Ising model on the spinel cation lattice, with J₁, J₂ and J₃

The infinite spinel cation lattice has sites (1,1,−3), (3,−1,−1) of type A and (0,0,0), (2,2,0), (2,0,2), (0,2,2) of type B, repeated with periods (4,4,0), (4,0,4) and (0,4,4), with metric R² = x² + y² + z². Each site has a spin σ = ±1, and H = Σ J σᵢσⱼ, counting each pair once, with couplings labelled by symmetry class.

class | R² | example | pairs per site
1 | 8 | (0,0,0) to (2,2,0), B–B | 2
2 | 11 | (−3,1,1) to (0,0,0), A–B | 4
3 | 12 | (−1,3,−1) to (−3,1,1), A–A | 2/3

Bound the ground-state energy per site, E₀, for (J₁, J₂, J₃) = (3, −2, −2), (3, 2, −2), (6, −1, −4) and (4, 3, 4).

With spatial averages C = ⟨σᵢσⱼ⟩, the energy per site is E = 2J₁C₁ + 4J₂C₂ + (2/3)J₃C₃. An inequality that holds in every state of a small cluster can be averaged over all the cluster's symmetry images. That makes it a linear constraint on these moments in any configuration, periodic or not. Below, a, b, c, … are the values on a cluster's sites, in order, and brackets give the classes of their pairs. Each step adds a constraint that the last optimum violates, and minimizes E again. The steps were picked from a wider search, with the final certificate known.

For (3, −2, −2), E = 6C₁ − 8C₂ − (4/3)C₃. Term by term, E ≥ −46/3 at the moments (C₁, C₂, C₃) = (−1, 1, 1).
On the triangle a (0,0,0), b (−3,1,1), c (0,2,2) [ac in class 1; ab, bc in 2], ⟨(a−b+c)²⟩ = 3 + 2C₁ − 4C₂ ≥ 1, as the sum is odd, so L₁ = 1 + C₁ − 2C₂ ≥ 0. It was −2 at the last optimum; now linear programming gives E ≥ −22/3 at (−1, 0, 1).
On the equilateral triangle a (0,0,0), b (2,2,0), c (2,0,2) [all pairs in class 1], (a+b+c)² ≥ 1 gives L₂ = 1 + 3C₁ ≥ 0. It was −2; now E ≥ −6 at (−1/3, 1/3, 1).
On a (−1,3,−1), b (0,0,0), c (2,2,0), d (−3,1,1), e (2,0,2), f (0,2,2), add these lines, whose means follow the arrows:
  bc + be + bf + ce + cf + ef → 6C₁
  −(ab + af) − 2ac → −4C₂
  −2ad → −2C₃
  cd − de → 0, in a further class 5, with R² = 27
Over 2⁶ states the least sum is −4, so L₃ = 2 + 3C₁ − 2C₂ − C₃ ≥ 0. It was −2/3; now E ≥ −16/3 at (0, 1/2, 1).
The certificate is E + 16/3 = 3L₁ + L₃ + (1/3)(1 − C₃), in which no term is negative. From above, a search of periodic cells suggests σ = −1 only where x + y − z ≡ 4 mod 8 (6-site cell). Per cell 6 of 12, 6 of 24 and 0 of 4 pairs are antiparallel, which matches the optimum, so E₀ = −16/3.
Relative to the ordering energy (a uniformly random configuration’s energy minus this one’s), 16/3, the gap went 188%, 38%, 13%, 0, and dropping one constraint reopens it to 63% (L₁) or 13% (L₃). For general couplings the multipliers are −J₁ − 3J₂ on L₁, J₁ + J₂ on L₃ and (−3J₁ − 3J₂ − 2J₃)/3 on (1 − C₃). Varying J₃ alone, the proof holds for J₃ ≤ −3/2.

For (3, 2, −2), E = 6C₁ + 8C₂ − (4/3)C₃. With L₁ to L₃, E ≥ −34/3 at (−1/3, −1, 1).
On the sites of L₁, (a+b+c)² ≥ 1 gives L₄ = 1 + C₁ + 2C₂ ≥ 0. It was −4/3; now E ≥ −6 at (−1/3, −1/3, 1).
On the sites of L₃, add:
  bc + be + bf + ce + cf + ef → 6C₁
  2ac + ab + af → 4C₂
  −2ad → −2C₃
  de − cd → 0, in class 5
Over 2⁶ states the least sum is −4, so L₅ = 2 + 3C₁ + 2C₂ − C₃ ≥ 0. It was −2/3; now E ≥ −16/3 at (0, −1/2, 1).
The certificate is E + 16/3 = 3L₄ + L₅ + (1/3)(1 − C₃). Take σ = −1 only where x − y − z ≡ 3, 4, 5 mod 8 (6-site cell). Per cell 6 of 12, 18 of 24 and 0 of 4 pairs are antiparallel, which matches the optimum, so E₀ = −16/3.
Relative to the ordering energy, 16/3, the gap went 113%, 13%, 0, and dropping one constraint reopens it to 63% (L₄) or 13% (L₅). As C₂ = −1/2 + (3/4)L₄ − (1/4)L₅ + (1/4)(1 − C₃), any configuration within ε of E₀ has −1/2 − (1/4)ε ≤ C₂ ≤ −1/2 + (3/4)ε.

For (6, −1, −4), E = 12C₁ − 4C₂ − (8/3)C₃. With L₁ to L₅, E ≥ −20/3 at (−1/3, 0, 1).
The certificate is E + 20/3 = 2L₂ + 2L₃ + (2/3)(1 − C₃). Take σ = −1 only where z ≡ 0 mod 4 (6-site cell). Per cell 8 of 12, 12 of 24 and 0 of 4 pairs are antiparallel, which matches the optimum, so E₀ = −20/3.
Relative to the ordering energy, 20/3, dropping one constraint reopens the gap to 40% (L₂) or 20% (L₃). For general couplings the multipliers are (2J₁ + 6J₂)/3 on L₂, −2J₂ on L₃ and (6J₂ − 2J₃)/3 on (1 − C₃). Varying J₂ alone, the proof holds for −4/3 ≤ J₂ ≤ 0.

For (4, 3, 4), E = 8C₁ + 12C₂ + (8/3)C₃. With L₁ to L₅, E ≥ −28/3 at (−1/3, −1/3, −1).
On (−1,3,−1), (0,0,0), (−3,1,1) [ab, bc in 2; ac in 3], (a+b+c)² ≥ 1 gives L₆ = 1 + 2C₂ + C₃ ≥ 0. It was −2/3; now E ≥ −68/9 at (−1/3, −1/3, −1/3).
On a (−1,3,−1), b (0,0,0), c (2,2,0), d (−3,1,1), e (2,0,2), f (0,2,2), g (−1,−1,3), add:
  bc + be + bf + ce + cf + ef → 6C₁
  ab + ac + af + bd + bg + df + eg + fg → 8C₂
  ad + dg → 2C₃
Over 2⁷ states the least sum is −4, so L₇ = 2 + 3C₁ + 4C₂ + C₃ ≥ 0. It was −2/3; now E ≥ −6 at (0, −1/2, 0).
On a (2,−2,−4), b (4,0,−4), c (5,−3,−3), d (1,1,−3), e (2,−4,−2), f (0,−2,−2), g (6,0,−2), k (4,2,−2), l (3,−1,−1), m (4,−4,0), o (6,−2,0), p (0,0,0), r (2,2,0), s (1,−3,1), t (5,1,1), u (4,−2,2), v (2,0,2), add:
  6(ae + af + bg + bk + ef + gk + mo + mu + ou + pr + pv + rv) + 4(ab + em + fp + go + kr + uv) → 96C₁
  6(al + bl + el + fl + gl + kl + lm + lo + lp + lr + lu + lv) + 5(ac + ad + bc + bd + ce + cg + cm + co + df + dk + dp + dr + es + fs + gt + kt + ms + ot + ps + rt + su + sv + tu + tv) → 192C₂
  8(cl + dl + ls + lt) → 32C₃
Over 2¹⁷ states the least sum is −80, so L₈ = 5 + 6C₁ + 12C₂ + 2C₃ ≥ 0. It was −1; now E ≥ −17/3 at (−1/3, −1/4, 0).
The certificate is E + 17/3 = 2L₇ + (1/3)L₈. Take σ = −1 only where x ≡ 1, 2 mod 4 (6-site cell). Per cell 8 of 12, 12 of 24 and 4 of 4 pairs are antiparallel, and the moments are (−1/3, 0, −1), so −17/3 ≤ E₀ ≤ −16/3. The gap, (1/3)·1 = 1/3, comes from L₈ = 1. The search did not close it.
Relative to the ordering energy, 16/3, the gap went 75%, 42%, 13%, 6.3%, and dropping one constraint widens it to 16% (L₇) or 13% (L₈).

The searches whose results were kept took 1 s.